Staging in an intercalation compound, with V₄, V₅, V₆, V₇, V₈, W and μ

Each gallery of an infinite layered host is empty or full, n = 0 or 1, and full galleries must be at least 4 apart. The energy is the sum over i of w = V₄nᵢ₋₄nᵢ + V₅nᵢ₋₅nᵢ + V₆nᵢ₋₆nᵢ + V₇nᵢ₋₇nᵢ + V₈nᵢ₋₈nᵢ + Wnᵢ₋₈nᵢ₋₄nᵢ − μnᵢ. Bound the least energy per gallery, E₀, over all sequences, for (V₄, V₅, V₆, V₇, V₈, W, μ) = (1, 3, 4, 3, −2, 4, 6), (1, 1, −1, 2, 2, −2, 5) and (8, 8, 3, 8, 3, 1, 18).

A sequence is a walk v → v′ on 19 states, the last eight symbols, and w(x) is the cost of appending x, with × if that is forbidden. For any function u, u(v′) − u(v) telescopes, so E₀ ≥ min [w + u(v′) − u(v)] over all steps. Any cycle's mean cost is an upper bound, and the best u reaches the minimum mean cycle.

For (1, 3, 4, 3, −2, 4, 6), no step is cheaper than appending 1 to 10000000, so E₀ ≥ −2 − 6 = −8.

v | w(0) | w(1)
00000000 | 0 | −6
00000001 | 0 | ×
00000010 | 0 | ×
00000100 | 0 | ×
00001000 | 0 | −5
00010000 | 0 | −3
00010001 | 0 | ×
00100000 | 0 | −2
00100001 | 0 | ×
00100010 | 0 | ×
01000000 | 0 | −3
01000001 | 0 | ×
01000010 | 0 | ×
01000100 | 0 | ×
10000000 | 0 | −8
10000001 | 0 | ×
10000010 | 0 | ×
10000100 | 0 | ×
10001000 | 0 | −3

Write the state as abdegmqr. A linear program finds the best polynomial u of each degree.
Karp's algorithm finds the cycle (000000010001), which gives E₀ ≤ −13/12. Gaps are relative to the full range of the energy per gallery, from the minimum to the maximum mean cycle, 13/12.
Degree 1, 8 coefficients: u = (8g + 16m + 24q + 32r)/5 gives E₀ ≥ −8/5, a gap of 48%.
Degree 2, 18 coefficients: u = (8d + 21e + 26g + 39m + 52q + 65r + 26ag + 13am + 13aq + 13bm − 18a − 5b − 29dr − 13er)/12 gives E₀ ≥ −13/12. Then no excess Δ = w + u(v′) − u(v) + 13/12 is negative:

v | u | Δ(0) | Δ(1)
00000000 | 0 | 13/12 | 1/2
00000001 | 65/12 | 0 | ×
00000010 | 13/3 | 0 | ×
00000100 | 13/4 | 0 | ×
00001000 | 13/6 | 2/3 | 0
00010000 | 7/4 | 0 | 0
00010001 | 73/12 | 0 | ×
00100000 | 2/3 | 0 | 41/12
00100001 | 11/3 | 4/3 | ×
00100010 | 5 | 0 | ×
01000000 | −5/12 | 0 | 29/12
01000001 | 5 | 0 | ×
01000010 | 47/12 | 0 | ×
01000100 | 47/12 | 0 | ×
10000000 | −3/2 | 31/12 | 0
10000001 | 47/12 | 3/2 | ×
10000010 | 47/12 | 5/12 | ×
10000100 | 17/6 | 5/12 | ×
10001000 | 17/6 | 0 | 4/3

Δ vanishes along 00010001 → 00100010 → 01000100 → 10001000 → 00010000 → 00100000 → 01000000 → 10000000 → 00000001 → 00000010 → 00000100 → 00001000 → 00010001, which repeats (000000010001), with spacings 8 and 4, so E₀ = (V₄ + V₈ − 2μ)/12 = −13/12. No other cycle ties. A cheapest fault, …(000000010001) 00000001000000010001 (000000010001)…, pays 2/3 on 00001000 → 00010000. Now vary μ alone. As E₀ is concave, certificates at the crossings and limits (not shown) prove the whole table.

a ground state | E₀ | range
(0) | 0 | μ ≤ −2
(00000001) | (−2 − μ)/8 | −2 ≤ μ ≤ 4
(000000010001) | (−1 − 2μ)/12 | 4 ≤ μ ≤ 19/2
(000010001) | (4 − 2μ)/9 | 19/2 ≤ μ ≤ 11
(0001) | (3 − μ)/4 | μ ≥ 11

For (1, 1, −1, 2, 2, −2, 5), no step is cheaper than appending 1 to 00100000, so E₀ ≥ −1 − 5 = −6.

v | w(0) | w(1)
00000000 | 0 | −5
00000001 | 0 | ×
00000010 | 0 | ×
00000100 | 0 | ×
00001000 | 0 | −4
00010000 | 0 | −4
00010001 | 0 | ×
00100000 | 0 | −6
00100001 | 0 | ×
00100010 | 0 | ×
01000000 | 0 | −3
01000001 | 0 | ×
01000010 | 0 | ×
01000100 | 0 | ×
10000000 | 0 | −3
10000001 | 0 | ×
10000010 | 0 | ×
10000100 | 0 | ×
10001000 | 0 | −4

Karp's algorithm finds the cycle (0001), which gives E₀ ≤ −1. Gaps are relative to the full range, 1.
Degree 1, 8 coefficients: u = (6g + 12m + 18q + 24r)/5 gives E₀ ≥ −6/5, a gap of 20%.
Degree 2, 18 coefficients: u = b + e + 2g + 3m + 4q + 4r − bm − 2bq gives E₀ ≥ −1. Then no excess Δ = w + u(v′) − u(v) + 1 is negative:

v | u | Δ(0) | Δ(1)
00000000 | 0 | 1 | 0
00000001 | 4 | 1 | ×
00000010 | 4 | 0 | ×
00000100 | 3 | 0 | ×
00001000 | 2 | 0 | 0
00010000 | 1 | 0 | 0
00010001 | 5 | 0 | ×
00100000 | 0 | 2 | 0
00100001 | 4 | 0 | ×
00100010 | 4 | 0 | ×
01000000 | 1 | 0 | 1
01000001 | 5 | 0 | ×
01000010 | 3 | 1 | ×
01000100 | 3 | 0 | ×
10000000 | 0 | 1 | 2
10000001 | 4 | 1 | ×
10000010 | 4 | 0 | ×
10000100 | 3 | 0 | ×
10001000 | 2 | 0 | 0

Δ vanishes along 00010001 → 00100010 → 01000100 → 10001000 → 00010001, which repeats (0001), which is stage 4, so E₀ = (V₄ + V₈ + W − μ)/4 = −1. Other cycles, such as (000001) and (0000010001), have no excess either. In all, 12 steps on 10 states lie on such cycles. The largest eigenvalue of their adjacency matrix is the root 1.1510 of x⁶ − x² − 1, whose logarithm, 0.141, is the residual entropy per gallery. Now vary μ alone.

a ground state | E₀ | range
(0) | 0 | μ ≤ −1
(000001) | (−1 − μ)/6 | −1 ≤ μ ≤ 5
(0001) | (1 − μ)/4 | μ ≥ 5

For (8, 8, 3, 8, 3, 1, 18), no step is cheaper than appending 1 to 00000000, so E₀ ≥ −18.

v | w(0) | w(1)
00000000 | 0 | −18
00000001 | 0 | ×
00000010 | 0 | ×
00000100 | 0 | ×
00001000 | 0 | −10
00010000 | 0 | −10
00010001 | 0 | ×
00100000 | 0 | −15
00100001 | 0 | ×
00100010 | 0 | ×
01000000 | 0 | −10
01000001 | 0 | ×
01000010 | 0 | ×
01000100 | 0 | ×
10000000 | 0 | −15
10000001 | 0 | ×
10000010 | 0 | ×
10000100 | 0 | ×
10001000 | 0 | −6

Karp's algorithm finds the cycle (000001), which gives E₀ ≤ −5/2. Gaps are relative to the full range, 5/2.
Degree 1, 8 coefficients: u = (18g + 36m + 54q + 72r)/5 gives E₀ ≥ −18/5, a gap of 44%.
Degree 2, 18 coefficients: u = (b + 6d + 11e + 16g + 21m + 26q + 31r − bm − 6bq − br − 6dq − 11dr − 11er)/2 gives E₀ ≥ −5/2. Then no excess Δ = w + u(v′) − u(v) + 5/2 is negative:

v | u | Δ(0) | Δ(1)
00000000 | 0 | 5/2 | 0
00000001 | 31/2 | 0 | ×
00000010 | 13 | 0 | ×
00000100 | 21/2 | 0 | ×
00001000 | 8 | 0 | 0
00010000 | 11/2 | 0 | 0
00010001 | 31/2 | 0 | ×
00100000 | 3 | 0 | 0
00100001 | 13 | 0 | ×
00100010 | 13 | 0 | ×
01000000 | 1/2 | 2 | 15/2
01000001 | 31/2 | 0 | ×
01000010 | 21/2 | 5/2 | ×
01000100 | 21/2 | 0 | ×
10000000 | 0 | 5/2 | 3
10000001 | 31/2 | 0 | ×
10000010 | 13 | 0 | ×
10000100 | 21/2 | 0 | ×
10001000 | 8 | 0 | 4

Δ vanishes along 01000001 → 10000010 → 00000100 → 00001000 → 00010000 → 00100000 → 01000001, which repeats (000001), which is stage 6, so E₀ = (V₆ − μ)/6 = −5/2. Other cycles, such as (0000010001), have no excess either. In all, 11 steps on 10 states lie on such cycles. The largest eigenvalue of their adjacency matrix is the root 1.0926 of x¹⁰ − x⁴ − 1, whose logarithm, 0.089, is the residual entropy per gallery. Now vary μ alone.

a ground state | E₀ | range
(0) | 0 | μ ≤ 0
(000000001) | −μ/9 | 0 ≤ μ ≤ 9
(000001) | (3 − μ)/6 | 9 ≤ μ ≤ 18
(0000010001) | (11 − 2μ)/10 | 18 ≤ μ ≤ 61/2
(000010001) | (16 − 2μ)/9 | 61/2 ≤ μ ≤ 44
(0001) | (12 − μ)/4 | μ ≥ 44